Three lower bounds compared for a quartic single well

(a) A particle on the line has H = −d²/dx² + V with V = 2x⁴ + x³/2 − 2x (ħ²/2m = 1). E₀ is its lowest energy. Bound E₀ by a solvable potential, by a factorization and by Temple's inequality.
(b) As in (a), with V = 2x⁴ + x³/2 − 4x.

Bounds are rounded outwards (lower ones down, upper ones up). Gaps, percentages and ratios of misses come from the rounded numbers as printed.

(a) The harmonic potential V₀ = 16x²/9 − 16x/9 has levels eₙ = (4/3)(2n + 1) − 4/9. Since
  V − V₀ + 341/768 = 2x⁴ + x³/2 − 16x²/9 − 2x/9 + 341/768 = (x + 3/4)²[2(x − 5/8)² + 7/864] + 25x²/432 ≥ 0
min–max gives E₀ ≥ 8/9 − 341/768 = 1025/2304.

For real W(x), integrating ‖ψ′ + Wψ‖² by parts gives H = A†A + U, with A = d/dx + W and U = V + W′ − W². As A†A ≥ 0, E₀ ≥ inf U, and a number lies under U if the difference can be written with no negative term. With W = kx² + bx + a, U = (2 − k²)x⁴ + (1/2 − 2bk)x³ − (2ak + b²)x² + (−2ab + 2k − 2)x + b − a², and inf U is largest near a = −0.441, b = 1.20 and k = 0.641. For W = x²/2 + 5x/4 − 1/2,
  W′ = x + 5/4 and W² = x⁴/4 + 5x³/4 + 17x²/16 − 5x/4 + 1/4
  U = 7x⁴/4 − 3x³/4 − 17x²/16 + x/4 + 1
  U − 4/5 = 7x⁴/4 − 3x³/4 − 17x²/16 + x/4 + 1/5 = (7/4)(x² − 3x/14 − 1/3)² + x²/42 + 1/180 ≥ 0
so E₀ ≥ 4/5 = 0.8.

Let E₁ be the next level. The harmonic potential V₀ = 4x² − 4x/3 has levels eₙ = 2(2n + 1) − 1/9. Since
  V − V₀ + 19/8 = 2x⁴ + x³/2 − 4x² − 2x/3 + 19/8 = 2(x² + x/8 − 13/12)² + (9/64)(x − 4/9)² + 31x²/192 ≥ 0
min–max gives E₁ ≥ 53/9 − 19/8 = 253/72 > 7/2. If E₁ ≥ ρ, then (H − E₀)(H − ρ) ≥ 0, so a state of mean energy η < ρ and variance σ² gives Temple's bounds η − σ²/(ρ − η) ≤ E₀ ≤ η.

For ψ = φ = e^(−(x − 1/4)²), (H − 1)ψ = (2x⁴ + x³/2 − 4x² + 3/4)φ. Averaging over the normalized φ², x is Gaussian with mean 1/4 and variance 1/4, so ⟨x²⟩ = 5/16, ⟨x³⟩ = 13/64, ⟨x⁴⟩ = 73/256, ⟨x⁵⟩ = 281/1024, ⟨x⁶⟩ = 1741/4096, ⟨x⁷⟩ = 8485/16384 and ⟨x⁸⟩ = 57233/65536. Then
  (ψ, (H − 1)ψ) = ⟨2x⁴ + x³/2 − 4x² + 3/4⟩ = 73/128 + 13/128 − 5/4 + 3/4 = 11/64
  ‖(H − 1)ψ‖² = ⟨4x⁸ + 2x⁷ − 63x⁶/4 − 4x⁵ + 19x⁴ + 3x³/4 − 6x² + 9/16⟩ = 57233/16384 + 8485/8192 − 109683/16384 − 281/256 + 1387/256 + 39/256 − 15/8 + 9/16 = 2037/2048
so η = 1 + 11/64 = 75/64 and σ² = 2037/2048 − (11/64)² = 3953/4096. Thus E₀ ≥ 75/64 − (3953/4096)/(7/2 − 75/64) = 3611/4768 > 0.757.

So 0.800 ≤ E₀ ≤ 1.172, a gap of 19% of the zero-point energy (1.96). Numerically (uncertified) E₀ ≈ 1.1228. On the same scale the lower bounds 0.444, 0.800 and 0.757 miss it by 35%, 16% and 19%, and the upper by 2.5%. Here the factorization comes 0.3658/0.3228 ≈ 1.1 times closer than Temple's inequality.

(b) The harmonic potential V₀ = 25x²/9 − 100x/27 has levels eₙ = (5/3)(2n + 1) − 100/81. Since
  V − V₀ + 9/8 = 2x⁴ + x³/2 − 25x²/9 − 8x/27 + 9/8 = (x + 11/12)²[2(x − 19/24)² + 1/16] + (1/32)(x − 83/108)² + 71/93312 ≥ 0
min–max gives E₀ ≥ 35/81 − 9/8 = −449/648.

With W = kx² + bx + a, U = (2 − k²)x⁴ + (1/2 − 2bk)x³ − (2ak + b²)x² + (−2ab + 2k − 4)x + b − a², and inf U is largest near a = −0.937, b = 1.11 and k = 1.01. For W = x² + 13x/12 − 11/12,
  W′ = 2x + 13/12 and W² = x⁴ + 13x³/6 − 95x²/144 − 143x/72 + 121/144
  U = x⁴ − 5x³/3 + 95x²/144 − x/72 + 35/144
  U − 1/5 = x⁴ − 5x³/3 + 95x²/144 − x/72 + 31/720 = (x² − 5x/6 − 1/32)² + (1/36)(x − 19/16)² + 67/23040 ≥ 0
so E₀ ≥ 1/5 = 0.2.

The harmonic potential V₀ = 4x² − 16x/5 has levels eₙ = 2(2n + 1) − 16/25. Since
  V − V₀ + 5/2 = 2x⁴ + x³/2 − 4x² − 4x/5 + 5/2 = 2(x² + x/8 − 11/10)² + (59/160)(x − 20/59)² + 111/2950 ≥ 0
min–max gives E₁ ≥ 134/25 − 5/2 = 143/50 > 11/4.

For ψ = φ = e^(−3(x − 1/2)²/2), Hψ = (2x⁴ + x³/2 − 9x² + 5x + 3/4)φ. Averaging over the normalized φ², x is Gaussian with mean 1/2 and variance 1/6, so ⟨x⟩ = 1/2, ⟨x²⟩ = 5/12, ⟨x³⟩ = 3/8, ⟨x⁴⟩ = 19/48, ⟨x⁵⟩ = 43/96, ⟨x⁶⟩ = 319/576, ⟨x⁷⟩ = 835/1152 and ⟨x⁸⟩ = 6971/6912. Then
  (ψ, Hψ) = ⟨2x⁴ + x³/2 − 9x² + 5x + 3/4⟩ = 19/24 + 3/16 − 15/4 + 5/2 + 3/4 = 23/48
  ‖Hψ‖² = ⟨4x⁸ + 2x⁷ − 143x⁶/4 + 11x⁵ + 89x⁴ − 357x³/4 + 23x²/2 + 15x/2 + 9/16⟩ = 6971/1728 + 835/576 − 45617/2304 + 473/96 + 1691/48 − 1071/32 + 115/24 + 15/4 + 9/16 = 10205/6912
so η = 23/48 and σ² = 10205/6912 − (23/48)² = 4309/3456. Thus E₀ ≥ 23/48 − (4309/3456)/(11/4 − 23/48) = −1097/15696 > −0.070.

So 0.200 ≤ E₀ ≤ 0.480, a gap of 11% of the zero-point energy (2.52). Numerically (uncertified) E₀ ≈ 0.3638. On the same scale the lower bounds −0.693, 0.200 and −0.070 miss it by 42%, 6.5% and 17%, and the upper by 4.6%. Here the factorization comes 0.4338/0.1638 ≈ 2.6 times closer than Temple's inequality.